Three different atoms in a one-dimensional trap

Atoms A, B and C of masses 1, 4 and 1 move on a continuous line, each in a harmonic trap with ħ = ω = 1. Pairs repel by gδ(x − x′), with g(AB) = 2, g(AC) = 2 and g(BC) = 1. E is the second level of even parity of the internal motion, without the centre of mass's ½.

Bounds are rounded outwards (lower ones down, upper ones up). Gaps come from the printed numbers.

In mass-scaled coordinates this is a plane oscillator, where a pair of reduced mass μ makes a δ line of strength γ = g√μ: 2√(4/5) = 1.7889 for AB, 2√(1/2) = 1.4142 for AC and 1√(4/5) = 0.89443 for BC. Each ordering fills a wedge of angle φ, with cos²φ = (4/5) × (1/2)/1² = 2/5 (50.768°) for BAC, cos²φ = (4/5) × (4/5)/4² = 1/25 (78.463°) for ABC and cos²φ = (1/2) × (4/5)/1² = 2/5 (50.768°) for ACB. Free levels are 1, 3, 3, 3, 5, 5, 5, 5, …, and hard cores on all three pairs give 1 + 180°/50.768° in BAC, so 3 ≤ E ≤ 4.546.

In the free states with (2, 0), (1, 1) and (0, 2) quanta along and across AB, √π V = 1.7889 × [[1, 0, 0], [0, 0, 0], [0, 0, 1/2]] + 1.4142 × [[17/50, 0.0693, 9/25], [0.0693, 18/25, 0.2771], [9/25, 0.2771, 11/25]] + 0.89443 × [[0.4624, 0.1219, 0.0576], [0.1219, 0.1152, −0.2605], [0.0576, −0.2605, 0.9224]] ≈ [[2.683, 0.207, 0.561], [0.207, 1.121, 0.159], [0.561, 0.159, 2.342]], with eigenvalues 1.087, 1.926 and 3.133, so first order estimates 3 + 1.087/√π = 3.613.

Weinstein weakens each line by letting it act on only n Hermite modes. With G their free resolvent, each negative eigenvalue of 1/γ + G(ε) is a level lifted above ε. Take ε = 3.11 and the mode exp(−x²/2), which leaves 2.61 for the motion across. On one line G = Γ(−1.055)/2Γ(−0.555) = −2.4866. Between lines √π G = Σⱼ C(2j, j) 4⁻ʲ cos²ʲφ/(2j + 1 − ε):
AB and AC: −1/2.11 − (1/5)/0.11 + (3/50)/1.89 + (1/50)/3.89 + (7/1000)/5.89 + …, so the whole series gives G = −1.2714
AB and BC: −1/2.11 − (1/50)/0.11 + (3/5000)/1.89 + 2.00×10⁻⁵/3.89 + 7.00×10⁻⁷/5.89 + …, so G = −0.3698
AC and BC: −1/2.11 − (1/5)/0.11 + (3/50)/1.89 + (1/50)/3.89 + (7/1000)/5.89 + …, so G = −1.2714.
On AB, AC and BC, 1/γ + G = [[0.5590 − 2.4866, −1.2714, −0.3698], [−1.2714, 0.7071 − 2.4866, −1.2714], [−0.3698, −1.2714, 1.1180 − 2.4866]], with eigenvalues −3.72, −1.29 and −0.066. Of four free levels under 3.11, one can stay, so E ≥ 3.11. At 3.16, [[−1.116, −0.944, −0.332], [−0.944, −0.968, −0.944], [−0.332, −0.944, −0.557]] lifts two of four, too few.

Rayleigh–Ritz with polynomials in each wedge's polar coordinates gives upper bounds. Gaps are relative to the shift from 3, about 0.429.
n | trial functions | lower | upper | gap | time
1 | 7 | 3.11 | 4.21 | 256% | 70 ms
2 | 19 | 3.428 | 3.450 | 5.1% | 70 ms
4 | 61 | 3.42898 | 3.42923 | 0.058% | 90 ms
8 | 127 | 3.429142 | 3.429207 | 0.015% | 0.13 s
16 | 271 | 3.429186 | 3.429207 | 0.0049% | 0.28 s
32 | 433 | 3.4291997 | 3.4292066 | 0.0016% | 0.68 s
So 3.4291997 ≤ E ≤ 3.4292066. Eight modes give 3.298 without AB (whose trial ⟨V⟩ is 0.005), 3.035 without AC (whose trial ⟨V⟩ is 0.300) and 3.415 without BC (whose trial ⟨V⟩ is 0.007).

The same methods enclose the other low levels of this symmetry.
level | free | bounds (lower at n = 8) | all cores hard
lowest | 1 | [2.2879, 2.2892] | 1 + 180°/78.463° ≈ 3.294 in ABC
third | 3 | [3.727411, 3.727429] | 1 + 180°/50.768° ≈ 4.546 in ACB
fourth | 3 | [4.1423, 4.1454] | 3 + 180°/78.463° ≈ 5.294 in ABC
fifth | 5 | [5.108197, 5.108198] | 1 + 360°/78.463° ≈ 5.588 in ABC
sixth | 5 | [5.37803, 5.37819] | 3 + 180°/50.768° ≈ 6.546 in BAC

Scaling all couplings:
g(AB), g(AC), g(BC) | lower at n = 16 | upper
0.2, 0.2, 0.1 | 3.0586954 | 3.0586956
1, 1, 0.5 | 3.2506563 | 3.2506616
4, 4, 2 | 3.685038 | 3.685081
20, 20, 10 | 4.2867883 | 4.2867918